The saturation field of the Hubbard model on the CdSO₄ net

Spin-½ electrons move on an infinite three-dimensional lattice with sites A and B in each cell. Each cell's bonds, with the far end's cell offset in brackets, are of two types:
  α: A–B, B–A(0,0,1)
  β: A–A(1,0,0), B–B(0,1,0)
Each site has four bonds.

  H = −Σ_bonds t T_ij + Σ_sites U d_i,

with T_ij = Σ_σ (c†_iσ c_jσ + h.c.), n_i = n_i↑ + n_i↓ and d_i = n_i↑ n_i↓. Here t = 1 and U = 6. There is n = 1 electron per site. A field adds −ω times the total Sᶻ. What is the least ω = ω_c at which the state with all spins up is a ground state?

Bounds are rounded outwards (lower ones down, upper ones up), and Lanczos's values of Δ up; a tiny safety margin can shift even round values. Percentages come from the printed bounds.

A lower bound on ω_c. The polarized state cannot hop, and is an eigenstate of H with energy 0 per site. If one flipped spin changes H by Δ, a dilute gas of them wins for ω < −Δ. Apply S⁻_A − S⁻_B, summed over the cells R with phase exp(ik·R) at k = (π, π, 0). Lanczos's recursion from this state has the diagonal elements 0, 6, 6, 6, 6 and squared couplings 16, 12, 16, 52/3. Two vectors give Δ = 3 − √(9 + 16) ≤ −2.0000, and further ones −2.3245, −2.4278 and −2.4735.
A larger basis has every configuration, up to translation, that H reaches in a few steps from a flip within one site. With 94 of them, the lowest Δ is about −1.309 at k = (0, 0, 0), −1.139 at (0, 0, π/2), −0.704 at (0, 0, π), −2.119 at (0, π, 0), −1.872 at (0, π, π), −2.429 at (π, π, 0) and −1.881 at (π, π, π). At k = (π, π, 0) the proved bounds are:
steps | configurations | ω_c is at least
1 | 10 | 2.0000
2 | 34 | 2.3245
3 | 94 | 2.4286
4 | 210 | 2.4761
6 | 674 | 2.5042
The flip can also fall apart. A hole at k = (π, π, 0) changes H by at most −4.0000, and a distant down electron at k = (0, 0, 0) by at most 2.0000, so ω_c ≥ 2, which is no better.

An upper bound. Spread the terms of one cell of H − ωSᶻ − μ Σ n_i over equivalent places in a cluster operator h, or in several (I, II, …). The whole is then a positive sum of symmetric copies of these, so if all spins up is lowest in each, it is an exact ground state. The table has the least ω for which this was proved, with each type of term's total shared equally and with the shares optimized. In equal sharing, each of several clusters counts once for every symmetric copy that it has per cell. All sites are equivalent. Sites are named by position, so B100 is site B of cell (1,0,0).
row | sites | bonds | equal weights | optimized | excess over 2.5042 | seconds
(a) | A000 B000; A000 A100 | 1α; 1β | 5.545 | 5.545 | 121% | <0.1
(b) | A000 B000 B010 | 1α 1β | 5.461 | 4.745 | 89% | <0.1
(c) | A000 B000 A010 B010 | 2α 1β | 6.581 | 4.383 | 75% | 0.1
(d) | A000 B000 A001 B010 | 2α 1β | 6.701 | 4.325 | 73% | 0.1
(e) | A001 B100 A101 B101 A201 | 2α 2β | 6.543 | 4.001 | 60% | 0.3
(f) | A000 B000 A001 A100 B100 A101 | 4α 2β | 4.574 | 4.171 | 67% | 0.6
(g) | A000 B000 A010 B010 A011 B020 | 3α 2β | 6.952 | 3.844 | 54% | 0.8
(h) | A000 B000 A001 B010 A100 B100 A101 | 4α 3β | 4.404 | 3.909 | 56% | 2
(i) | A000 B000 A001 A010 B010 A011 B020 | 4α 2β | 7.973 | 3.731 | 49% | 3

Row (a), with sites numbered from 1 as listed, has bonds α 12 in I and β 12 in II. At ω = 5.55 and μ = 1.238, take
  h on I = −2 T_12 + 6(d_1 + d_2)/2 − 1.238(n_1 + n_2)/2 − 5.55(Sᶻ_1 + Sᶻ_2)/2.
  h on II = −2 T_12 + 6(d_1 + d_2)/2 − 1.238(n_1 + n_2)/2 − 5.55(Sᶻ_1 + Sᶻ_2)/2.
All spins up has −4.013 and −4.013. With Sᶻ lower by ½, 1, 3/2, … the lowest levels exceed that by about 0.007, 0.003, 2.78, 5.55 on I; 0.007, 0.003, 2.78, 5.55 on II. So ω_c ≤ 5.55. The table's 5.545 has a separate certificate, not shown, with less rounded coefficients.

Row (b) has bonds α 12, β 23. At ω = 4.75 and μ = 3.913, take
  h = −2 T_12 − 2 T_23 + 1.628 d_1 + 8.744 d_2 + 1.628 d_3 − 1.422 n_1 − 4.981 n_2 − 1.423 n_3 − 2.376 Sᶻ_1 − 4.748 Sᶻ_2 − 2.376 Sᶻ_3.
All spins up has −12.576. The levels exceed that by about 0.07, 0.004, 0.94, 2.15, 6.64, 9.50. So ω_c ≤ 4.75. The table's 4.745 has a separate certificate.

Row (e) has bonds α 23 34, β 13 35. At ω = 4.01 and μ = 3.687, take
  h = −2(T_23 + T_34)/2 − 2(T_13 + T_35)/2 + 2(d_1 + d_5)/2 + 2(d_2 + d_4)/2 + 8 d_3 − 1.55(n_1 + n_5)/2 − 1.55(n_2 + n_4)/2 − 4.274 n_3 − 2.008(Sᶻ_1 + Sᶻ_5)/2 − 2.008(Sᶻ_2 + Sᶻ_4)/2 − 4.004 Sᶻ_3.
All spins up has −11.384. The levels exceed that by about 0.03, 0.004, 0.48, 0.85, 1.37, 1.74, 2.32, 2.64, 6.51, 8.02. So ω_c ≤ 4.01. The table's 4.001 has a separate certificate.

Row (g) has bonds α 12 34 45, β 24 46. At ω = 3.85 and μ = 3, take
  h = −0.266 T_12 − 1.734(T_34 + T_45)/2 − 1.167 T_24 − 0.833 T_46 − 0.161 d_1 + 2.068 d_2 + 1.868(d_3 + d_5)/2 + 7.334 d_4 + 0.891 d_6 + 0.081 n_1 − 1.034 n_2 − 0.934(n_3 + n_5)/2 − 3.667 n_4 − 0.446 n_6 − 0.275 Sᶻ_1 − 1.408 Sᶻ_2 − 1.657(Sᶻ_3 + Sᶻ_5)/2 − 3.572 Sᶻ_4 − 0.788 Sᶻ_6.
All spins up has −9.85. The levels exceed that by about 0.0008, 0.002, 0.05, 0.22, 0.75, 0.91, 1.48, 1.63, 2.48, 2.81, 6.62, 7.70. So ω_c ≤ 3.85. The table's 3.844 has a separate certificate.

Row (i) is best, and equal weights reach only 4.404. Result: 2.5042 ≤ ω_c ≤ 3.731. So no larger complex can lie more than 1.2268 per flip below the best of the trial states. The upper bound comes from row (i), by a separate certificate that is not shown.